Three neutrons in the 0i13/2 shell with a Gaussian force: bounds on the lowest I = 9/2 level

Three neutrons occupy one j = 13/2 orbit, a finite basis of 14 states, as in the simplest model of ¹⁸⁵Pb on a ¹⁸²Pb core. In MeV,
H = −2 n₀ − 0.61 n₂ − 0.32 n₄ − 0.22 n₆ − 0.16 n₈ − 0.12 n₁₀ − 0.09 n₁₂,
where n_J counts the pairs of angular momentum J = 0, 2, …, 12. The pair energies come, scaled and rounded, from an attraction ∝ exp(−r²/μ²) that acts only in even partial waves, with μ = 0.5 in units of the oscillator length. Bound E, the lowest of the two levels with total spin I = 9/2.

Bounds are rounded outwards (lower ones down, upper ones up), and the certificate's collected terms down. Gaps and percentages come from the printed numbers.

⟨H⟩ depends only on the mean n_J ≥ 0, so minimizing it under any conditions that every state obeys bounds E from below. There are 3·2/2 = 3 pairs, so E ≥ 3·(−2) = −6. Written as a sum over pairs, I² fixes X = 6 n₂ + 20 n₄ + 42 n₆ + 72 n₈ + 110 n₁₀ + 156 n₁₂ at I(I + 1) + 3·1·j(j + 1) = 99/4 + 585/4 = 171. These sum rules give −3.91, at n₀ = 99/52 and n₁₂ = 57/52.

The square of the rank-k multipole operator (k = 2, …, 13) can't be negative. Recoupled into pairs, it is G_k = 3 + 2 Σ R_k(J) n_J ≥ 0, with R_k(J) = −14{13/2 13/2 J; 13/2 13/2 k} (a 6j symbol). With v particles unpaired (the seniority), the quasi-spin Casimir gives n₀ = (3 − v)(13 − v)/28. Only v = 3 occurs here, so n₀ = 0.

Of these 13 inequalities the minimum violates seven. Each step imposes the violated one that raises the bound most. Only the closest runners-up are named, and bounds come from the unrounded minima.
1. Imposing n₀ ≤ 0 gives E ≥ −1.30, at n₂ = 99/50 and n₁₂ = 51/50. In its place, G₃ (which was −1.6) would give −3.18, G₁₃ (which was −0.81) would give −3.19 and G₇ (which was −1.1) would give −3.37.
2. G₃ = 3 − (48620 n₀ + 31603 n₂ + 2105 n₄ − 19994 n₆ − 16654 n₈ + 10725 n₁₀ + 17303 n₁₂)/24310 is −0.3 there. Imposing G₃ ≥ 0 gives E ≥ −1.27, at n₂ ≈ 1.88, n₈ ≈ 0.174 and n₁₂ ≈ 0.944.
Now all 13 hold. For a certificate, subtract the conditions with rounded multipliers, collect terms, and give all 3 pairs the lowest coefficient:
H ≥ H − 1.283 (−n₀) − 0.1281 G₃ − 0.002964 (X − 171)
≥ 0.122 − 0.461 n₀ − 0.462 n₂ − 0.369 n₄ − 0.450 n₆ − 0.462 n₈ − 0.390 n₁₀ − 0.462 n₁₂
≥ 0.122 − 3·0.462 ≥ −1.27.
Leaving out one group at a time, the linear program falls to −2.95 without seniority and to −1.30 without the odd-rank G_k, and can spare the even-rank G_k.

Trial states in this sector bound E from above. One of greatest G₂, with n_J ≈ 0, 0.90, 0.03, 0.70, 0.40, 0.97, 0, gives E ≤ −0.89. The best I = 9/2 vector in 18 determinants (20 ms), with n_J ≈ 0, 0.94, 0.07, 0.39, 0.75, 0.85, 0, gives E ≤ −0.90. The best vector's excess of 0.37 MeV over −1.27 comes from the certificate's terms (multiplier times value in the unrounded state), led by 0.1281·2.22 for G₃ (77%) and 0.072·0.852 for n₁₀ (17%). The other 6% is rounding and smaller terms.

For O of the form a†a†a† (T1) or a†a†a (T2), the three-body terms of O†O + OO† ≥ 0 cancel, which leaves 34 matrix conditions on the n_J, of size ≤ 7. Step 2 violates nine, above all T2 at rank 7/2. That one implies −34 n₀ − 41 n₂ + 175 n₄ + 123 n₆ + 38 n₈ + 93 n₁₀ + n₁₂ ≥ 0, where step 2 has −70, and this cut alone gives −1.21. With all 34, a minimum (uncertified) has n_J ≈ 0, 1.57, 0.11, 0.41, 0.00, 0.00, 0.91.
conditions | E ≥ | gap | time
sum rules | −3.91 | 158% | <1 ms
linear program | −1.27 | 19% | 1 ms
+ T1 | −1.27 | 19% | 20 ms
+ T2 | −1.17 | 14% | 70 ms
Gaps to the upper bound are shares of the 1.91 MeV spread of the pair energies. So −1.17 ≤ E ≤ −0.90 MeV, with the lower bound from the T2 row, whose own certificate isn't printed.

Adding ⟨H⟩ ≤ −0.9 and extremizing each n_J encloses its mean in the true lowest state.
J | linear program | + T1, T2
0 | 0.00 to 0.00 | 0.00 to 0.00
2 | 0.47 to 1.89 | 0.47 to 1.59
4 | 0.00 to 1.66 | 0.00 to 1.66
6 | 0.00 to 1.51 | 0.00 to 1.51
8 | 0.00 to 1.81 | 0.00 to 1.65
10 | 0.00 to 1.48 | 0.00 to 1.44
12 | 0.00 to 1.00 | 0.00 to 0.96
An average state has n₂ = 15/91, so the lowest one has at least 2.8 times as many J = 2 pairs.